Raising a lower bound for paired electrons, a few operators at a time: 4 electrons in 8 orbitals of the molecule F[As](F)F

The molecule AsF₃ (SMILES F[As](F)F, with its heavy atoms numbered from the left). Bond lengths in Å: As–F3 1.72. We keep 4 electrons in 8 localized RHF/def2-SVP orbitals, and freeze the other 56. Filled in the mean field: 1 = σ(As–F3), 2 = sp(As). Empty: 3 = px(As), 4 = pz(As), 5 = outer σ(As–F3), 6 = outer hybrid(As), 7 = outer hybrid′(As), 8 = outer hybrid(As) − sp(F3). Outer orbitals lie beyond the valence shells.

We keep only the states in which every orbital is empty or holds a pair (seniority zero), so that each orbital is a pseudospin. Let b_p remove the pair from orbital p, and n_p = b_p†b_p. Operators on different orbitals commute, b_p b_p = 0 and b_p b_p† = 1 − n_p. Then H = Σ ε_p n_p + Σ_(p<q) [V_pq n_p n_q + K_pq (b_p†b_q + b_q†b_p)], where ε is the energy of a pair, V the repulsion of two pairs and K the exchange integral. It is defined by these rounded values, in millihartree, and any others are zero.
ε1 = −4377, ε2 = −3051, ε3 = −2013, ε4 = −2114, ε5 = −693, ε6 = −902, ε7 = −916, ε8 = −834
V12 = 1213, V13 = 1316, V14 = 1417, V15 = 1944, V16 = 1062, V17 = 1307, V18 = 1538, V23 = 1388, V24 = 1388, V25 = 1428, V26 = 1557, V27 = 1588, V28 = 1307, V34 = 1297, V35 = 1289, V36 = 1260, V37 = 1346, V38 = 1177, V45 = 1319, V46 = 1268, V47 = 1337, V48 = 1200, V56 = 1242, V57 = 1348, V58 = 1274, V67 = 1371, V68 = 1108, V78 = 1226
K12 = 8, K13 = 19, K14 = 46, K15 = 82, K16 = 7, K17 = 6, K18 = 36, K23 = 66, K24 = 66, K25 = 40, K26 = 64, K27 = 56, K28 = 31, K34 = 20, K35 = 20, K36 = 19, K37 = 44, K38 = 22, K45 = 45, K46 = 27, K47 = 20, K48 = 35, K56 = 22, K57 = 17, K58 = 59, K67 = 17, K68 = 18, K78 = 13

E₀ is the lowest energy of this H for 2 pairs. Leaving out states can only raise the energy, so a lower bound for this H is not one for the whole active space. ⟨H⟩ is linear in the moments, the expectation values of normal-ordered products. As H is real, we can take the state to be real, so that a product and its adjoint have the same moment. Minimizing ⟨H⟩ over all values of the moments that meet a chosen set of necessary conditions is a semidefinite program, and gives a lower bound (the moment or sum-of-squares hierarchy, or bootstrap).

The conditions that we impose are:
- Products of occupations have the moments of some probability distribution over determinants with 2 pairs. Any other moment has the box bounds ±0.5.
- The square O†O has ⟨O†O⟩ ≥ 0 for every real combination O of the operators in a chosen basis, so that their moment matrix ⟨A†B⟩ is positive semidefinite. The basis can hold products of b, b† and n on up to two orbitals. The matrix has a block for each change in the number of pairs: b (with nb), b† (with nb†), b†b (with 1, n and nn), bb and b†b†. A moment enters the program when it first appears in H or in a condition, so a larger basis can bring new unknowns. So we test a candidate on the known part of its matrix, leaving out the operators whose products with it are new moments.

This H is small enough to diagonalize, so we do that first. To make a trial state, we take the main kets of the exact lowest state, and optimize and round their amplitudes. This trial state, which we don't normalize, gives an upper bound. Its kets list the orbitals that hold a pair.
ψ = 200|1 2⟩ − 11|1 3⟩ − 11|1 4⟩ − 6|1 6⟩ − 5|1 7⟩ − 4|2 4⟩ − 4|2 5⟩ − 2|1 5⟩ − 2|1 8⟩ − 2|2 8⟩ − |2 3⟩
Its energy is U ≈ −6229.098, and its correlation energy, counted from its first ket, is 14.1. The orbitals hold 2.00, 1.98, 0.01, 0.01, 0.00, 0.00, 0.00 and 0.00 electrons. By the gap we mean U minus the lower bound, and by a gain or loss a rise or fall of the lower bound. We also use E₀ to judge our progress and decide when to stop.

We start with these operators in the basis:
Block b: b1, b2, b3, b4, b5, b6, b7, b8
The bound is then −6233.63.

At each step we look for single operators or small groups that would rule out the current minimizer, and shortlist them, mainly by cheap estimates that use ψ. We try each candidate by solving again, and keep the one that raises the bound most per operator. Those that we show or work through are picked afterwards: the winner, and a sample that favours large gains and violations. Choices are made before rounding, and ties or very near ties are broken arbitrarily. Gains, losses and computed bounds follow from the rounded gaps, so a very small gain or loss shows as zero. Moments, matrix entries, weights and other diagnostics are each rounded from unrounded values, so they can disagree in the last digits, or show as zero when small. Numbers are computed in floating point unless they are called proved. Proved bounds are rounded outwards, and the windows between them come from the printed numbers, as do percentages. By the minimizer we mean the optimal moments, taken near their analytic centre if they aren't unique.

The dual solution is a certificate: it writes ⟨H⟩ as the bound plus nonnegative terms, such as weighted squares. A term's slack is its value in ψ, so the slacks add up to the gap and show where the bound, or ψ, falls short. In a tight certificate, an operator's square can therefore have a large weight only if the operator nearly annihilates ψ. A certificate's split into squares isn't unique, so squares that we quote in different places can come from different splits.

Step 1. The gap is 4.53. We try 15 candidates, and show 7.
(a) The minimizer has ⟨b1†b2⟩ = −0.5 (0.00 in ψ; coefficient 16 in ⟨H⟩, counting every term with this moment), ⟨n1⟩ = 1, ⟨n2⟩ = 0.99 and ⟨n1n2⟩ = 0.99. For O = b1 − 0.9 n2b1 + 0.5 b2,
⟨O†O⟩ = ⟨n1⟩ + 0.81⟨n1n2⟩ + 0.25⟨n2⟩ − 1.8⟨n1n2⟩ + ⟨b1†b2⟩ = 1.00 + 0.80 + 0.25 − 1.78 − 0.50 = −0.23, against 0.27 in ψ.
Adding n2b1 would bring in 6 new moments. It gains 2.26.
(b) For O = b2 − 0.9 n1b2 + 0.4 b1,
⟨O†O⟩ = ⟨n2⟩ + 0.81⟨n1n2⟩ + 0.16⟨n1⟩ − 1.8⟨n1n2⟩ + 0.8⟨b1†b2⟩ = 0.99 + 0.80 + 0.16 − 1.78 − 0.40 = −0.23, against 0.17 in ψ.
Adding n1b2 would bring in 6 new moments. It gains 2.80.
(c) For O = n1b2† + n2b1†,
⟨O†O⟩ = [⟨n1⟩ − ⟨n1n2⟩] + [⟨n2⟩ − ⟨n1n2⟩] + 2⟨b1†b2⟩ = 0.01 + 0.00 − 1.00 = −0.99, against 0.01 in ψ.
Adding n1b2† and n2b1† would constrain ⟨b1†b2⟩, whose box-bound term has slack 2.82. They gain 2.81.
Gains from other candidates: n1, b1†b2 and n1n2 → 2.81; b1† and b2† → 2.81; b1† and n1b2† → 2.81; b2† and n2b1† → 2.81.
We keep n1b2. To see why n1b2 and b2 go together, note that n1b2|1 2⟩ = b2|1 2⟩. So this ket of ψ is annihilated by n1b2 − b2. Its square averages to 0.001 in ψ, against 1.0 for n1b2 alone. The new certificate has n1b2 in the square of b2 − n1b2 + …, with weight 803.

Step 2. The gap is 1.727. We try 14 candidates, and show 7.
(a) The minimizer has ⟨b1†b4⟩ = −0.038 (−0.020 in ψ; coefficient 92 in ⟨H⟩), ⟨n1⟩ = 1, ⟨n4⟩ = 0.00, ⟨n5⟩ = 0.00, ⟨b1†b5⟩ = −0.025 and ⟨b4†b5⟩ = 0.00. For O = b1† + 0.04 b4† + 0.03 b5†,
⟨O†O⟩ = [1 − ⟨n1⟩] + 0.0016[1 − ⟨n4⟩] + 0.0009[1 − ⟨n5⟩] + 0.08⟨b1†b4⟩ + 0.06⟨b1†b5⟩ + 0.0024⟨b4†b5⟩ = 0.0000 + 0.0016 + 0.0009 − 0.0030 − 0.0015 + 0.0000 = −0.0020, against 0.00064 in ψ.
Adding b1†, b4† and b5† gains 0.879.
(b) The minimizer has ⟨n1n4⟩ = 0.0044 (0.0030 in ψ) and ⟨n4⟩ = 0.0044. For O = b1†b4 + 0.04 n1,
⟨O†O⟩ = [⟨n4⟩ − ⟨n1n4⟩] + 0.0016⟨n1⟩ + 0.08⟨b1†b4⟩ = 0.00000 + 0.00160 − 0.00304 = −0.00144, against 0.00041 in ψ.
Adding n1 and b1†b4 gains 0.495.
(c) The minimizer has ⟨n1n4⟩ = 0.00438 (0.0030 in ψ). For O = b4 − 0.8 n1b4 + 0.04 b1,
⟨O†O⟩ = ⟨n4⟩ + 0.64⟨n1n4⟩ + 0.0016⟨n1⟩ − 1.6⟨n1n4⟩ + 0.08⟨b1†b4⟩ = 0.00440 + 0.00280 + 0.00160 − 0.00701 − 0.00304 = −0.00125, against 0.00053 in ψ.
Adding n1b4 would bring in 5 new moments. It gains 0.495.
Gains from other candidates: the constant, n1 and b4†b1 → 0.424; the constant and b1†b4 → 0.495; n1b3 → 0.083; b1†, n1b2† and n1b4† → 0.474.
We keep n1b4. Note that n1b4|1 4⟩ = n1b2|1 2⟩. These kets have amplitudes −11 and 200 in ψ, so they cancel in n1b4 + 0.055 n1b2. Its square averages to 0 in ψ, against 0.0030 for n1b4 alone. The new certificate has n1b4 in the square of n1b4 − 0.59 b4 + 0.04 n1b2 + …, with weight 2790.

Step 3. The gap is 1.232. We try 16 candidates, and show 10.
Terms with most slack, taking at most one from each block: the square of b2 − 0.96 n1b2 + 0.52 b5 + 0.36 b4 + … with weight 706 has 0.88.
(a) The minimizer has ⟨b1†b4⟩ = −0.027 (−0.020 in ψ; coefficient 92 in ⟨H⟩) and ⟨b1†b5⟩ = −0.026 (−0.020 in ψ; coefficient 164 in ⟨H⟩). For A = b1†, B = n1b4† and C = n1b5†,
⟨A†A⟩ = 1 − ⟨n1⟩ = 0.00071
⟨A†B⟩ = ⟨b1†b4⟩ = −0.027, ⟨B†B⟩ = ⟨n1⟩ − ⟨n1n4⟩ = 1.00
⟨A†C⟩ = ⟨b1†b5⟩ = −0.026, ⟨B†C⟩ = ⟨n1b4†b5⟩ = 0.00, ⟨C†C⟩ = ⟨n1⟩ − ⟨n1n5⟩ = 1.00
So O = A + 0.03B + 0.03C has ⟨O†O⟩ = −0.00067, against 0.00033 in ψ.
Adding b1†, n1b4† and n1b5† gains 0.398.
(b) The minimizer has ⟨b4†b5⟩ = 0.00129 (0.00094 in ψ; coefficient 90 in ⟨H⟩) and ⟨n5⟩ = 0.00078 (0.00050 in ψ). For A = b1†b4† and B = b1†b5†,
⟨A†A⟩ = 1 − ⟨n1⟩ − ⟨n4⟩ + ⟨n1n4⟩ = 0
⟨A†B⟩ = ⟨b4†b5⟩ − ⟨n1b4†b5⟩ = 0.00068, ⟨B†B⟩ = 1 − ⟨n1⟩ − ⟨n5⟩ + ⟨n1n5⟩ = 0
So O = A − B has ⟨O†O⟩ = −0.0014, against 0.00025 in ψ.
Adding b1†b4† and b1†b5† gains 0.473.
(c) The minimizer has ⟨n4n5⟩ = 0.00069 (0.0000 in ψ), ⟨b4†b5⟩ = 0.00129 (0.00094 in ψ; coefficient 90 in ⟨H⟩), ⟨n4⟩ = 0.0036 and ⟨n5⟩ = 0.00078. For O = b5 − 0.8 n4b5 − 0.3 b4,
⟨O†O⟩ = ⟨n5⟩ + 0.64⟨n4n5⟩ + 0.09⟨n4⟩ − 1.6⟨n4n5⟩ − 0.6⟨b4†b5⟩ = 0.00078 + 0.00044 + 0.00032 − 0.00110 − 0.00077 = −0.00033, against 0.00024 in ψ.
Adding n4b5 would bring in 7 new moments. It gains 0.179.
Gains from other candidates: b1†b3 and b1†b4 → 0.085; n4, b4†b5 and n1n4 → 0.179; n1b3 → 0.085; n2b1 → 0.016; n5b4 → 0.179; b1†, b5† and n1b4† → 0.398; b1†, n1b2† and n1b4† → 0.028.
We keep b1†b4† and b1†b5†.

Step 4. The gap is 0.759. We try 21 candidates, and show 5.
(a) The minimizer has ⟨b1†b2⟩ = −0.017 (0.002 in ψ; coefficient 16 in ⟨H⟩), ⟨n1⟩ = 0.999, ⟨n2⟩ = 0.992 and ⟨n1n2⟩ = 0.9916. For O = b2 − n1b2 + 0.8 b1 − 0.8 n2b1,
⟨O†O⟩ = ⟨n2⟩ + 1.64⟨n1n2⟩ + 0.64⟨n1⟩ − 3.28⟨n1n2⟩ + 1.6⟨b1†b2⟩ = 0.992 + 1.626 + 0.639 − 3.252 − 0.027 = −0.022, against 0.0085 in ψ.
Adding n2b1 would bring in 6 new moments. It gains 0.072.
(b) The minimizer has ⟨b1†b2⟩ = −0.017 (0.002 in ψ; coefficient 16 in ⟨H⟩). For A = b1†b2, B = b2†b6 and C = n1,
⟨A†A⟩ = ⟨n2⟩ − ⟨n1n2⟩ = 0.0003
⟨A†B⟩ = 0, ⟨B†B⟩ = ⟨n6⟩ − ⟨n2n6⟩ = 0.0009
⟨A†C⟩ = ⟨b1†b2⟩ = −0.017, ⟨B†C⟩ = ⟨n1b2†b6⟩ = −0.030, ⟨C†C⟩ = ⟨n1⟩ = 1.00
So O = A + B + 0.05C has ⟨O†O⟩ = −0.0010, against 0.0015 in ψ.
Adding n1, b1†b2 and b2†b6 gains 0.071.
Gains from other candidates: b1† and n1b2† → 0.054; b1†, n1b2† and n2b1† → 0.072; n1b2† and n2b1† → 0.072.
We keep n2b1.

Step 5. The gap is 0.687. We try 23 candidates, and show 13.
Slack in each block or other part of the certificate, leaving out any that rounds to zero: determinants 0.05, b 0.49, b†b† 0.15.
(a) The minimizer has ⟨n2b1†b3⟩ = −0.0152 (−0.005 in ψ; coefficient 0 in ⟨H⟩), ⟨n1n2⟩ = 0.99 and ⟨n2n3⟩ = 0. For O = n2b3 + 0.02 n2b1,
⟨O†O⟩ = ⟨n2n3⟩ + 0.0004⟨n1n2⟩ + 0.04⟨n2b1†b3⟩ = 0.00000 + 0.00040 − 0.00061 = −0.00021, against 0.00022 in ψ.
Adding n2b3 would bring in 6 new moments. It gains 0.042.
(b) For A = n2b1†, B = b4† and C = b5†,
⟨A†A⟩ = ⟨n2⟩ − ⟨n1n2⟩ = 0
⟨A†B⟩ = ⟨n2b1†b4⟩ = −0.019, ⟨B†B⟩ = 1 − ⟨n4⟩ = 1.00
⟨A†C⟩ = ⟨n2b1†b5⟩ = −0.022, ⟨B†C⟩ = ⟨b4†b5⟩ = 0.00, ⟨C†C⟩ = 1 − ⟨n5⟩ = 1.00
So O = A + 0.02B + 0.02C has ⟨O†O⟩ = −0.00084, against 0.00013 in ψ.
Adding b4†, b5† and n2b1† gains 0.256.
(c) The minimizer has ⟨n2n5⟩ = 0 (0.0004 in ψ) and ⟨n2b1†b5⟩ = −0.022. For O = n2b5 + 0.02 n2b1,
⟨O†O⟩ = ⟨n2n5⟩ + 0.0004⟨n1n2⟩ + 0.04⟨n2b1†b5⟩ = 0.00000 + 0.00040 − 0.00088 = −0.00048, against 0 in ψ.
Adding n2b5 would bring in 6 new moments. It gains 0.095.
Gains from other candidates: b5†b1 and n2n5 → 0.094; n1b3 → 0.012; n1b5 → 0.001; n2b4 → 0.071; n2b8 → 0.039; n8b4 → 0.002; b4†, n2b1† and n1b5† → 0.256; b5†, n2b1† and n1b4† → 0.256; n2b1† and n2b5† → 0.092; b1b2 and b2b5 → 0.095.
We keep n2b5. Note that n2b5|2 5⟩ = n2b1|1 2⟩. These kets have amplitudes −4 and 200 in ψ, so they cancel in n2b5 + 0.02 n2b1. Its square averages to 0 in ψ, against 0.00040 for n2b5 alone. The new certificate has n2b5 in the square of n2b5 − 0.48 b5 + 0.021 n2b1 + …, with weight 5917.

Step 6. The gap is 0.592. We try 21 candidates, and show 8.
Terms with most slack: the square of b3 + 0.99 b8 + 0.49 b6 + 0.4 b7 + … with weight 657 has 0.24; the square of b1†b5† − 0.96 b1†b4† with weight 614 has 0.15; 177⟨n2n4⟩ has 0.07.
(a) The minimizer has ⟨n2n4⟩ = 0 (0.0004 in ψ), ⟨n1n2⟩ = 0.99 and ⟨n2b1†b4⟩ = −0.019. For O = n2b4 + 0.02 n2b1,
⟨O†O⟩ = ⟨n2n4⟩ + 0.0004⟨n1n2⟩ + 0.04⟨n2b1†b4⟩ = 0.00000 + 0.00040 − 0.00076 = −0.00036, against 0 in ψ.
Adding n2b4 would bring in 4 new moments. It gains 0.164.
(b) The minimizer has ⟨n2n4⟩ = 0 (0.0004 in ψ). For A = n2n4 and B = b4†b1,
⟨A†A⟩ = ⟨n2n4⟩ = 0
⟨A†B⟩ = ⟨n2b1†b4⟩ = −0.019, ⟨B†B⟩ = ⟨n1⟩ − ⟨n1n4⟩ = 1.00
So O = A + 0.02B has ⟨O†O⟩ = −0.00036, against 0.000002 in ψ.
Adding b4†b1 and n2n4 gains 0.164.
Gains from other candidates: b1†b2, b4†b2 and b5†b2 → 0.164; n2b3 → 0.079; n2b8 → 0.099; n8b4 → 0.083; n2b1†, n2b4† and n2b5† → 0.164; b2b4 and b2b5 → 0.164.
We keep n2b4. Note that n2b4|2 4⟩ = n2b1|1 2⟩. These kets have amplitudes −4 and 200 in ψ, so they cancel in n2b4 + 0.02 n2b1. Its square averages to 0 in ψ, against 0.00040 for n2b4 alone. The new certificate has n2b4 in the square of n2b4 − 0.43 b4 + 0.42 n1b4 + 0.024 n2b1 + …, with weight 3463.

Step 7. The gap is 0.428. We try 17 candidates, and show 8.
(a) The minimizer has ⟨n2n4⟩ = 0.0003, ⟨n2n5⟩ = 0.0004, ⟨n2n8⟩ = 0, ⟨n2b4†b5⟩ = 0.0004, ⟨n2b4†b8⟩ = 0.00024 and ⟨n2b5†b8⟩ = 0.00027. For O = b2b8 − 0.3 b2b4 − 0.3 b2b5,
⟨O†O⟩ = ⟨n2n8⟩ + 0.09⟨n2n4⟩ + 0.09⟨n2n5⟩ − 0.6⟨n2b4†b8⟩ − 0.6⟨n2b5†b8⟩ + 0.18⟨n2b4†b5⟩ = 0.000000 + 0.000027 + 0.000036 − 0.000144 − 0.000162 + 0.000072 = −0.000171, against 0.000004 in ψ.
Adding b2b4, b2b5 and b2b8 gains 0.130.
(b) The minimizer has ⟨n2b1†b3⟩ = −0.0153 (−0.005 in ψ; coefficient 0 in ⟨H⟩), ⟨n1n2⟩ = 0.99 and ⟨n2n3⟩ = 0. For O = n2b3 + 0.02 n2b1,
⟨O†O⟩ = ⟨n2n3⟩ + 0.0004⟨n1n2⟩ + 0.04⟨n2b1†b3⟩ = 0.00000 + 0.00040 − 0.00061 = −0.00021, against 0.00022 in ψ.
Adding n2b3 would bring in 4 new moments. It gains 0.148.
(c) The minimizer has ⟨n2b1†b8⟩ = −0.0131 (−0.0099 in ψ; coefficient 0 in ⟨H⟩). For O = n2b8 + 0.01 n2b1,
⟨O†O⟩ = ⟨n2n8⟩ + 0.0001⟨n1n2⟩ + 0.02⟨n2b1†b8⟩ = 0.000000 + 0.000099 − 0.000262 = −0.000163, against 0 in ψ.
Adding n2b8 would bring in 4 new moments. It gains 0.130.
Gains from other candidates: b1†b4 and b1†b8 → 0.049; n1b2†, n2b1† and n2b4† → 0.015; n1b8† and n8b1† → 0.049; b2b3 and b2b4 → 0.148; b2b4 and b2b8 → 0.130.
We keep n2b3.

Step 8. The gap is 0.280. We try 15 candidates, and show 7.
Slack by part: determinants 0.107, b 0.173.
Terms with most slack: 1079⟨n2n8⟩ has 0.11; the square of b8 − 0.83 n2b4 + 0.78 b5 + 0.65 b6 + … with weight 659 has 0.10.
(a) The minimizer has ⟨n2b1†b8⟩ = −0.0132 (−0.0099 in ψ; coefficient 0 in ⟨H⟩), ⟨n1n2⟩ = 0.99 and ⟨n2n8⟩ = 0. For O = n2b8 + 0.01 n2b1,
⟨O†O⟩ = ⟨n2n8⟩ + 0.0001⟨n1n2⟩ + 0.02⟨n2b1†b8⟩ = 0.000000 + 0.000099 − 0.000264 = −0.000165, against 0 in ψ.
Adding n2b8 would bring in the new moments ⟨n2b6†b8⟩, ⟨n2b7†b8⟩ and ⟨n1n2b4†b8⟩. It gains 0.133.
(b) For A = b1†b8 and B = b1†b4,
⟨A†A⟩ = ⟨n8⟩ − ⟨n1n8⟩ = 0
⟨A†B⟩ = ⟨b4†b8⟩ − ⟨n1b4†b8⟩ = 0.00024, ⟨B†B⟩ = ⟨n4⟩ − ⟨n1n4⟩ = 0.00033
So O = A − 0.5B has ⟨O†O⟩ = −0.00016, against 0 in ψ.
Adding b1†b4 and b1†b8 gains 0.051.
(c) The minimizer has ⟨b1†b2⟩ = −0.0025 (0.002 in ψ; coefficient 16 in ⟨H⟩), ⟨n1⟩ = 0.9992, ⟨n2⟩ = 0.9922, ⟨n1n2⟩ = 0.9914, ⟨n2n4⟩ = 0.00, ⟨n1b2†b4⟩ = −0.054 and ⟨n2b1†b4⟩ = −0.018. For O = n2b1† + 0.6 n1b2† + 0.05 n2b4†,
⟨O†O⟩ = [⟨n2⟩ − ⟨n1n2⟩] + 0.36[⟨n1⟩ − ⟨n1n2⟩] + 0.0025[⟨n2⟩ − ⟨n2n4⟩] + 1.2⟨b1†b2⟩ + 0.1⟨n2b1†b4⟩ + 0.06⟨n1b2†b4⟩ = 0.0008 + 0.0028 + 0.0025 − 0.0030 − 0.0018 − 0.0032 = −0.0019, against 0.0029 in ψ.
Adding n1b2†, n2b1† and n2b4† gains 0.014.
Gains from other candidates: b1b2 and b2b8 → 0.133; b2b4, b2b5 and b2b8 → 0.133; b2b4 and b2b8 → 0.133; b2b5 and b2b8 → 0.133.
We keep n2b8.

With 9 operators added, the bound is −6229.245 and the gap is 0.147. We stop here, because little is left to gain in this way.

Gains from completing one block: b†b → 0.058; b → 0.023; b† → 0.058; bb → 0.012; b†b† → 0.002.
Putting every allowed operator into the basis would leave a gap of 0.089.

To see which of the first 7 choices still matter, we take each out of the final basis in turn:
operators | gain when added | loss if removed now
n1b2 | 2.80 | 0.071
n1b4 | 0.495 | 0.001
b1†b4†, b1†b5† | 0.473 | 0.000
n2b1 | 0.072 | 0.600
n2b5 | 0.095 | 0.339
n2b4 | 0.164 | 0.200
n2b3 | 0.148 | 0.151

The sum-of-squares certificate for the conditions that we chose, rounded to rational numbers and verified in exact arithmetic, proves E₀ ≥ −6229.246. These are some of its main squares:
weight | operator | slack
6982 | n2b5 − 0.44 b5 + … | 0.012
6166 | n2b8 − 0.41 b8 + … | 0.003
4072 | n2b4 − 0.4 b4 + 0.4 n1b4 + … | 0.011
3681 | n2b3 − 0.31 b3 + … | 0.010
2126 | n1b4 − 0.46 b4 + 0.05 n1b2 + … | 0.006

With the trial state, we have proved −6229.246 ≤ E₀ ≤ −6229.097, a window of 0.149, or 1.1% of ψ's correlation energy. Our earlier diagonalization gave E₀ ≈ −6229.187, so the lower bound is off by 0.059 and the upper by 0.090.